Bounds on the electron separation of Ar¹⁶⁺ in its 2³P state

Ar¹⁶⁺ has H = −½∇₁² − ½∇₂² − 18/r₁ − 18/r₂ + 1/r₁₂, in atomic units, in the continuum, with a fixed nucleus. ψ is its lowest ³P state of odd parity, 2³P. Enclose ⟨r₁₂⟩ and ⟨r₁₂²⟩, using Hylleraas trial functions φ: exponentials times polynomials in r₁, r₂ and r₁₂, integrated in interval arithmetic. Bounds are rounded outwards. Widths are taken from the printed bounds; other table entries, intermediate steps and diagnostics use unrounded values.

Temple's L is rounded down. The table's values of τ are rounded up.

Dropping the repulsion lowers every level, so the second ³P level of Ar¹⁶⁺ is above the bare 1s3p energy, β = −162(1 + 1/9) = −180. The 286-term function has the energy U = −198.510853151 and variance 3.28×10⁻⁵, so Temple gives L = U − 3.28×10⁻⁵/18.51 ≈ −198.51085493.

φ = z₂ exp(−18r₁ − 8.5r₂) − (1 ↔ 2) has E ≈ −198.494265, so by Eckart its angle to the 2³P state has tan θ ≤ τ = √((E − L)/(β − E)) = √(0.016590/18.494) ≈ 0.029951. Expanding ⟨ψ|A|φ⟩ about either state shows that their means differ by at most τ(Δ + Δ_ψ), with Δ and Δ_ψ the standard deviations of A in φ and ψ. For A ≥ 0, Cauchy–Schwarz also gives Weinhold's ⟨A⟩ ≥ (a − τΔ)²/(a(1 + τ²)). The gap limits Δ_ψ: Aψ holds the excitation energy ½⟨|∇A|²⟩, so Δ_ψ² ≤ ⟨|∇A|²⟩/(2(β − U)).

For A = r₁₂, φ's direct term is 0.3070 and its exchange term 0.006745, so the mean is a ≈ 0.3137, with Δ = 0.1332. Here |∇A|² = 2, so Δ_ψ² ≤ 1/18.51, and ⟨A⟩ ≤ 0.3137 + 0.02995×(0.1332 + 0.2324) ≈ 0.3247. From below, ⟨A⟩ ≥ (0.3137 − 0.02995×0.1332)²/(0.3137×1.0009) ≈ 0.305.

For A = r₁₂², φ's direct term is 3529/31212 and its exchange term 0.003103, so the mean is a ≈ 0.1162, with Δ = 0.1028. Here |∇A|² = 8A, so Δ_ψ² ≤ 0.2161X for the unknown X = ⟨A⟩. Then X ≤ 0.1192 + 0.01392√X, and X ≤ 0.1242. From below, ⟨A⟩ ≥ (0.1162 − 0.02995×0.1028)²/(0.1162×1.0009) > 0.1099.

Each row takes the same L, and all terms up to a total degree, with the exponents (18, 8.5) from degree 1 and (20, 11) from degree 6. The coefficients minimize E, but at degree 1 they are then rounded to two digits:
degree | terms | seconds | E − L | τ | ⟨r₁₂⟩ in φ | in ψ | ⟨r₁₂²⟩ in φ | in ψ
0 | 1 | 0.79 (mostly shared set-up) | 0.0166 | 0.0300 | 0.3137 | [0.305, 0.325] | 0.1162 | [0.109, 0.125]
1 | 4 | 0.13 | 0.00238 | 0.0114 | 0.3106 | [0.3075, 0.3148] | 0.1138 | [0.1114, 0.1167]
2 | 10 | 0.18 | 0.000414 | 0.00474 | 0.3109 | [0.3096, 0.3127] | 0.1141 | [0.1131, 0.1154]
3 | 20 | 0.35 | 7.70×10⁻⁵ | 0.00205 | 0.3109 | [0.3103, 0.3117] | 0.1141 | [0.11365, 0.11460]
4 | 35 | 0.56 | 1.79×10⁻⁵ | 0.000983 | 0.31093 | [0.31066, 0.31129] | 0.11407 | [0.11387, 0.11433]
6 | 84 | 2.8 | 2.01×10⁻⁶ | 0.000330 | 0.31093 | [0.31083, 0.31105] | 0.11407 | [0.11400, 0.11416]
8 | 165 | 7.8 | 1.80×10⁻⁶ | 0.000312 | 0.31093 | [0.31084, 0.31104] | 0.11407 | [0.11400, 0.11416]
10 | 286 | 22 | 1.77×10⁻⁶ | 0.000310 | 0.31093 | [0.31084, 0.31104] | 0.11407 | [0.11400, 0.11416]

The last intervals are 0.064% and 0.14% of their middles wide. From degree 6 on, most of E − L is Temple's own gap U − L, so that only a better L would help much. The largest function's spreads are 0.132 and 0.101, against the bounds on Δ_ψ of 0.233 and 0.158. What follows uses the last row. So r₁₂ has a standard deviation in [0.1313, 0.1325]. Jensen's inequality then gives ⟨1/r₁₂⟩ ≥ 1/0.31104 ≈ 3.21, against the largest function's 3.914.